Ground-state energy of a 1:2:1 mixture of vortices with Z = 3, 4 and 20 in 2 dimensions

Classical vortices of the species P, Q and R, with charges Z = 3, 4 and 20, fill a plane in the proportions 1:2:1. The pair energy is −Z_i Z_j ln r. A rigid background of charge density −1 neutralizes them, so a formula unit takes the area 31. Bound E₀, the infimum of the energy per formula unit PQ₂R over all periodic arrangements, with any cell.

Bounds are rounded outwards (lower ones down, upper ones up). Gaps and other differences come from the printed bounds.

Spread each charge over a disc of radius a. That can only lower the repulsions, and the smeared system's field energy is nonnegative. Undoing the self-energy and the change in the background's attraction leaves (Z²/2)(ln a − 1/4) − πZa²/4 per particle (Onsager, Lieb and Narnhofer). With one radius for all, the best area is ΣZ²/ΣZ = 441/31, so a = 2.128 and E₀ ≥ 1.1 (bounds use the unrounded a). It's better to let each cover just the background that it neutralizes, which gives Z²(½ ln a − 3/8):
species | a | bound per particle | number
P | 0.97721 | −3.47877 | 1
Q | 1.1284 | −5.03375 | 2
R | 2.5231 | 35.10023 | 1
The sum is E₀ ≥ 21.553.

Neutral crystals can coexist as thick slabs, and their energies add. The table gives Ewald energies per particle. It has the pure crystals and the best compounds tried (overall or for this composition), whose free parameters are tuned within a range.
formula | structure type | if unmixed | change | value, at most
P | triangular | – | – | −3.47315
Q | triangular | – | – | −5.02376
R | triangular | – | – | 35.34975
PR | checkerboard | 15.93830 | −0.035 | 15.90295
QR | checkerboard | 15.16300 | −0.063 | 15.10044
PR₂ | snub square | 22.40878 | −0.023 | 22.38575
PR₂ | double rows (b/a = 3.73) | 22.40878 | −0.022 | 22.38648
QR₂ | double rows (b/a = 3.73) | 21.89191 | −0.036 | 21.85550
QR₂ | snub square | 21.89191 | −0.022 | 21.86977
P₆R | triangles in triangles | 2.07298 | −0.020 | 2.05261
The lowest combination with the right composition is (7/6) Q + (5/6) QR + (1/6) P₆R, with E ≤ 21.7011. Here QR is p4mm with a = 4.899, Q at (0, 0), R at (1/2, 1/2). Here P₆R is p6mm with a = 6.624, R at (0, 0), P at (0.425, 0.85). This state is 0.1481 above the better smearing bound. Overlaps account (from unrounded values) for 2.6% (P–P), 0.2% (P–R), 1.0% (Q–Q), 7.8% (Q–R) and 2.1% (R–R), and field energy for the rest.

More generally, replace each pair energy by a smooth h_ij(r) that is no larger. If the matrix of Fourier transforms ĥ_ij(k) is positive semidefinite, the sum of h over all pairs and self-pairs is a sum of squares over k, so keeping k = 0 alone gives E₀ ≥ [Σ n_i n_j ∫(h_ij − v_ij)/31 − Σ n_i h_ii(0)]/2, where n = 1, 2, 1 and v_ij is the true pair energy. A semidefinite program takes h_ij as a Gaussian-smoothed pair energy plus a polynomial in r² times a Gaussian, and interval arithmetic verifies it. Its dual is the relaxed optimum, a set of neighbour shells (uncertified, and counted only above 0.02 neighbours) that no crystal need have. The uniform discs aren't among these functions, which is why a low degree can do worse. The table has the nearest shell of the pairs with R. Gaps are relative to ΣZ² = 441, the coupling of a formula unit.
method | R around P | R around Q | R around R | lower bound | gap | seconds (per Gaussian width)
one radius | – | – | – | 1.1 | 4.7% | –
own radii | – | – | – | 21.553 | 0.034% | –
degree 3 | – | 0.76 at 4.58 | – | 19.81 | 0.43% | 0.3
degree 7 | 2.59 at 3.39 | 2.64 at 3.53 | 2.23 at 4.96 | 21.583 | 0.027% | 0.9
degree 15 | 2.92 at 3.36 | 1.77 at 3.52 | 2.7 at 4.89 | 21.6519 | 0.011% | 1.8
degree 25 | 2.69 at 3.36 | 1.91 at 3.51 | 2.62 at 4.89 | 21.6545 | 0.011% | 4.8
So 21.6545 ≤ E₀ ≤ 21.7011. For comparison, Q has 6 Q around Q at 2.15; QR has 4 Q around Q at 4.90, 4 R around Q at 3.46 and 4 R around R at 4.90; P₆R has 1 P around P at 1.72, 2 R around P at 3.42 and 6 R around R at 6.62.

Do the species mix? For one species with Z = 1 at density 1, the same method proves an energy ε of at least −0.6605588 per particle. By scaling, a fully separated state, whatever its crystals, has E ≥ Σ n Z²(ε + ¼ ln Z) ≥ 21.8290, and the pure crystals above give E ≤ 21.8291. The combination above is lower, so mixing saves between 0.1279 and 0.1746 per formula unit.